H₅⁴⁺ as a regular pentagon, lowest π state: a lower bound from the local energy of a combination of Slater functions

An electron moves around these fixed nuclei, with positions (x, y, z) in bohr:
  1: charge 1 at (6.81, 0, 0)
  2: charge 1 at (2.1, 6.47, 0)
  3: charge 1 at (−5.51, 4, 0)
  4: charge 1 at (−5.51, −4, 0)
  5: charge 1 at (2.1, −6.47, 0)
E is the lowest level that is odd in z. In atomic units, without the constant repulsion between the nuclei, H = −∇²/2 + V, where V is the sum over the nuclei of −(charge)/(distance from the nucleus). The lowest such state is χ = z times a positive function, as it has no nodes beyond those that its symmetry forces. Since ∇²χ = 0, ∇²(χf) = χΔf, where Δf = ∇²f + 2∇χ·∇f/χ.
A variational calculation with many Gaussians gives E ≈ −0.5636 (computed). The task is to prove a lower bound without a basis set.

Terms that are alike share a coefficient, and are written as sums:
  Σ is over all the nuclei
  Σ_K is over the pairs (1, 2), (1, 5), (2, 3), (3, 4) and (4, 5), 8.0 apart
Inside a sum, a is the electron's distance from the first nucleus and b from the second. So |∇a| = 1 and Δa = 4/a, and c = ∇a·∇b is the cosine of the angle between the directions to the two nuclei. Also r² = x² + y² + z².

For a positive function P, which may have cusps but no kink across a surface, the local energy of φ = χP is
  W = Hφ/φ = V − ΔP/(2P).
For any state ψ of this symmetry, integration by parts gives ⟨ψ|H − W|ψ⟩ = ∫|∇ψ − ψ∇φ/φ|²/2 ≥ 0, so E ≥ inf W (Barta's inequality). If P is a linear combination of fixed functions, W ≥ a given bound is one linear constraint on the coefficients for each point, so the best bound comes from linear programs, and needs no integrals. Only a few constraints are active. Adding a multiple of f to P changes W at the rate ((V − W)f − Δf/2)/P. The sum of these rates, weighted by the active constraints' Lagrange multipliers, is the rate at which the best bound starts to change, so it gives the coefficient's sign. The exception is an f that outgrows P far away, as a negative coefficient would then make P negative. Limits are for ε → 0⁺. Where W diverges, the constraint is that its leading coefficient is not negative, and the rates are those of that coefficient. The rates use the printed coefficients. Multipliers and optimized values are only computed. The multipliers add up to 1, apart from those where W diverges, and negligible ones are left out. “Proved” means that P > 0 and W ≥ the bound were verified for all configurations by interval arithmetic on boxes, with 1/r as a coordinate far away, and with each pole bounded through its coefficient. Proved bounds are rounded down, and the gaps and their percentages come from the bounds and E as printed.

Far away, W tends to −k²/2 if P falls off as exp(−kr), so the bound can only approach E if k ≤ √(−2E) ≈ 1.06. Start with equal orbitals on all the nuclei, P = Σ(exp(−0.96a)). At a nucleus, W has a pole with coefficient 1.92/P minus the charge. For one nucleus of each kind:
  nucleus 1: P ≈ 1.001, coefficient 0.918
No pole is negative, and E ≥ −0.92 is proved, which leaves a gap of 0.36 to the computed E. W is lowest at (0, 0, 0), 6.8 from nuclei 1, 2, 3, 4 and 5, which is constraint (1).

Each new term comes from a scan of simple ones, with exponents and constants sized from the variational calculation. Every candidate in turn is added, with all the coefficients roughly optimized, and is set aside if that fails or makes them very large. One of the rest is picked by how close its bound comes to the computed E, with a penalty for a long formula. The other candidates shown are sampled afterwards, favouring those that gain, but leaving out any that beat it or nearly tie. Pairs of the candidates shown are tried too, though some may be skipped. A pair is kept only if it looks clearly better than those tried that include the term picked and have no tiny coefficient. The search also tries dropping a term that it added earlier. These tries are reported only when they are adopted.

Round 1. About 25 candidates are tried for a term βf, including these:
  f = Σ(a³ exp(−0.96a)), Δf = Σ((18a − 9.6a² + 0.9216a³) exp(−0.96a)). It outgrows P far away, so β ≥ 0.
  f = r² exp(−0.96√(20 + r²)), Δf = (10 + 0.9216r⁴/(20 + r²) + 0.96r⁴/((20 + r²)√(20 + r²)) − 8.64r²/√(20 + r²)) exp(−0.96√(20 + r²)). It outgrows P far away, so β ≥ 0.
  f = Σ(a² exp(−1.5a)), Δf = Σ((10 − 12a + 2.25a²) exp(−1.5a)).
  f = Σ(a exp(−0.96a)), Δf = Σ((4/a − 5.76 + 0.9216a) exp(−0.96a)). It outgrows P far away, so β ≥ 0.
With all the coefficients optimized again:
  f | rate at (1) | best β | bound
  Σ(a³ exp(−0.96a)) | 72 | 0.030 | −0.71
  r² exp(−0.96√(20 + r²)) | −9.4 | no gain (meaning under about 1% of what is left to gain)
  Σ(a² exp(−1.5a)) | −0.20 | −0.29 | −0.83
  Σ(a exp(−0.96a)) | 0.67 | 0.46 | −0.84
Keep Σ(a³ exp(−0.96a)), so that P = Σ(exp(−0.96a)) + β Σ(a³ exp(−0.96a)).
With β = 0.03, E ≥ −0.708 is proved, which leaves a gap of 0.14.
At the optimum, the active constraints are:
  (1) (0, 0, 0), 6.8 from nuclei 1, 2, 3, 4 and 5: multiplier 0.66
  (2) (−3.3, 2.4, 0), 2.7 from nucleus 3: multiplier 0.34

Round 2. About 25 candidates are tried for a term γf, including these:
  f = z² exp(−1.5√(20 + r²)), Δf = (6 + 2.25r²z²/(20 + r²) + 1.5r²z²/((20 + r²)√(20 + r²)) − 13.5z²/√(20 + r²)) exp(−1.5√(20 + r²)).
  f = Σ_K((a + b)² exp(−0.48a − 0.48b)), Δf = Σ_K((8(a + b)/a − 1.92(a + b)²/a + 8(a + b)/b − 1.92(a + b)²/b + 4(1 + c) − 3.84(1 + c)(a + b) + 0.4608(1 + c)(a + b)²) exp(−0.48a − 0.48b)).
  f = Σ_K(ab exp(−0.75a − 0.75b)), Δf = Σ_K((4a/b + 4b/a − 1.5a(3 + c) − 1.5b(3 + c) + 2c + 1.125ab(1 + c)) exp(−0.75a − 0.75b)).
  f = Σ(a exp(−3a)), Δf = Σ((4/a − 18 + 9a) exp(−3a)).
With all the coefficients optimized again:
  f | rates at (1), (2) | weighted sum | best γ | bound
  z² exp(−1.5√(20 + r²)) | −0.048, −0.0023 | −0.032 | −0.37 | −0.700
  Σ_K((a + b)² exp(−0.48a − 0.48b)) | 0.64, 0.96 | 0.75 | 0.43 | −0.673
  Σ_K(ab exp(−0.75a − 0.75b)) | −0.0144, 0.0387 | 0.0037 | no gain
  Σ(a exp(−3a)) | −0.0000020, −0.0081 | −0.0028 | −1.7 | −0.703
Keep Σ_K((a + b)² exp(−0.48a − 0.48b)), so that P = Σ(exp(−0.96a)) + β Σ(a³ exp(−0.96a)) + γ Σ_K((a + b)² exp(−0.48a − 0.48b)).
With γ = 0.4 and β = 0, E ≥ −0.674 is proved, which leaves a gap of 0.11.

Round 3. So far k = 0.96. Try other values in P = Σ(exp(−ka)) + β Σ(a³ exp(−ka)) + γ Σ_K((a + b)² exp(−0.5ka − 0.5kb)), optimizing the coefficients for each:
  k = 0.76: −0.687
  k = 0.84: −0.669
  k = 0.92: set aside (meaning that the optimization failed, or made a coefficient far larger)
  k = 0.96: −0.673
  k = 0.99: −0.677
  k = 1: set aside
Keep k = 0.84, so that P = Σ(exp(−0.84a)) + β Σ(a³ exp(−0.84a)) + γ Σ_K((a + b)² exp(−0.42a − 0.42b)).
With γ = 0.09 and β = 0, E ≥ −0.669 is proved, which leaves a gap of 0.11.

Round 4. About 25 candidates are tried for a term δf, including these:
  f = z² exp(−0.84√(50 + r²))/(50 + r²), Δf = (6/(50 + r²) − 7.56z²/((50 + r²)√(50 + r²)) − 18z²/(50 + r²)² + 0.7056r²z²/(50 + r²)² + 4.2r²z²/((50 + r²)²√(50 + r²)) + 8r²z²/(50 + r²)³) exp(−0.84√(50 + r²)).
  f = Σ_K(ab exp(−0.75a − 0.75b)).
  f = r² exp(−0.84√(50 + r²)), Δf = (10 + 0.7056r⁴/(50 + r²) + 0.84r⁴/((50 + r²)√(50 + r²)) − 7.56r²/√(50 + r²)) exp(−0.84√(50 + r²)).
  f = Σ_K((a + b) exp(−0.42a − 0.42b)), Δf = Σ_K((4/a − 1.68(a + b)/a + 4/b − 1.68(a + b)/b − 1.68(1 + c) + 0.3528(1 + c)(a + b)) exp(−0.42a − 0.42b)).
  f = Σ(a exp(−0.84a)), Δf = Σ((4/a − 5.04 + 0.7056a) exp(−0.84a)).
  f = Σ_K(b exp(−0.84a) + a exp(−0.84b)), Δf = Σ_K((4/b − 3.36b/a + 0.7056b − 1.68c) exp(−0.84a) + (4/a − 3.36a/b + 0.7056a − 1.68c) exp(−0.84b)).
  f = Σ(exp(−1.5a)), Δf = Σ((2.25 − 6/a) exp(−1.5a)).
With all the coefficients optimized again:
  f | best δ | bound
  z² exp(−0.84√(50 + r²))/(50 + r²) | −110 | −0.660
  Σ_K(ab exp(−0.75a − 0.75b)) | 0.14 | −0.667
  r² exp(−0.84√(50 + r²)) | −2.2 | −0.664
  Σ_K((a + b) exp(−0.42a − 0.42b)) | 0.091 | −0.667
  Σ(a exp(−0.84a)) | no gain
  Σ_K(b exp(−0.84a) + a exp(−0.84b)) | −0.040 | −0.663
  Σ(exp(−1.5a)) | −0.20 | −0.667
Keep z² exp(−0.84√(50 + r²))/(50 + r²), so that P = Σ(exp(−0.84a)) + β Σ(a³ exp(−0.84a)) + γ Σ_K((a + b)² exp(−0.42a − 0.42b)) + δz² exp(−0.84√(50 + r²))/(50 + r²).
With δ = −100, γ = 0.08 and β = 0.0008, E ≥ −0.662 is proved, which leaves a gap of 0.098.

Round 5. The term Σ(a³ exp(−0.84a)) now adds little, as the others alone can reach −0.660.
Drop it, so that P = Σ(exp(−0.84a)) + γ Σ_K((a + b)² exp(−0.42a − 0.42b)) + δz² exp(−0.84√(50 + r²))/(50 + r²).
With δ = −100 and γ = 0.08, E ≥ −0.663 is proved, which leaves a gap of 0.099.
At the optimum, the active constraints are:
  (1) (−4.7, 1.1, 0), 3.0 from nucleus 3: multiplier 0.89
  (2) (0, 0, 3.9), 7.8 from nuclei 1, 2, 3, 4 and 5: multiplier 0.11

Round 6. About 25 candidates are tried for a term βf, including these:
  f = Σ_K(b exp(−0.84a) + a exp(−0.84b)).
  f = Σ_K((a + b) exp(−0.42a − 0.42b)).
  f = Σ(a² exp(−1.5a)).
  f = Σ_K(exp(−0.75a − 0.75b)), Δf = Σ_K((−3/a − 3/b + 1.125 + 1.125c) exp(−0.75a − 0.75b)).
  f = Σ(a exp(−1.5a)), Δf = Σ((4/a − 9 + 2.25a) exp(−1.5a)).
With all the coefficients optimized again:
  f | rates at (1), (2) | weighted sum | best β | bound
  Σ_K(b exp(−0.84a) + a exp(−0.84b)) | −0.24, −0.088 | −0.22 | −0.046 | −0.643
  Σ_K((a + b) exp(−0.42a − 0.42b)) | 0.079, 0.023 | 0.073 | 0.28 | −0.649
  Σ(a² exp(−1.5a)) | 0.029, −0.0086 | 0.025 | 0.16 | −0.658
  Σ_K(exp(−0.75a − 0.75b)) | 0.0031, −0.00014 | 0.0027 | 88 | −0.645
  Σ(a exp(−1.5a)) | −0.0043, −0.0015 | −0.0040 | −0.46 | −0.658
Keep Σ_K(b exp(−0.84a) + a exp(−0.84b)), so that P = Σ(exp(−0.84a)) + γ Σ_K((a + b)² exp(−0.42a − 0.42b)) + δz² exp(−0.84√(50 + r²))/(50 + r²) + β Σ_K(b exp(−0.84a) + a exp(−0.84b)).
With β = −0.046, δ = −20 and γ = 0.03, E ≥ −0.645 is proved, which leaves a gap of 0.081.
The search went further, but those steps are left out, as each gained little or was not proved.

In all, P = Σ(exp(−0.84a)) + 0.03 Σ_K((a + b)² exp(−0.42a − 0.42b)) − 20z² exp(−0.84√(50 + r²))/(50 + r²) − 0.046 Σ_K(b exp(−0.84a) + a exp(−0.84b))
gives E ≥ −0.645. The gap is 14% of the binding energy, −E.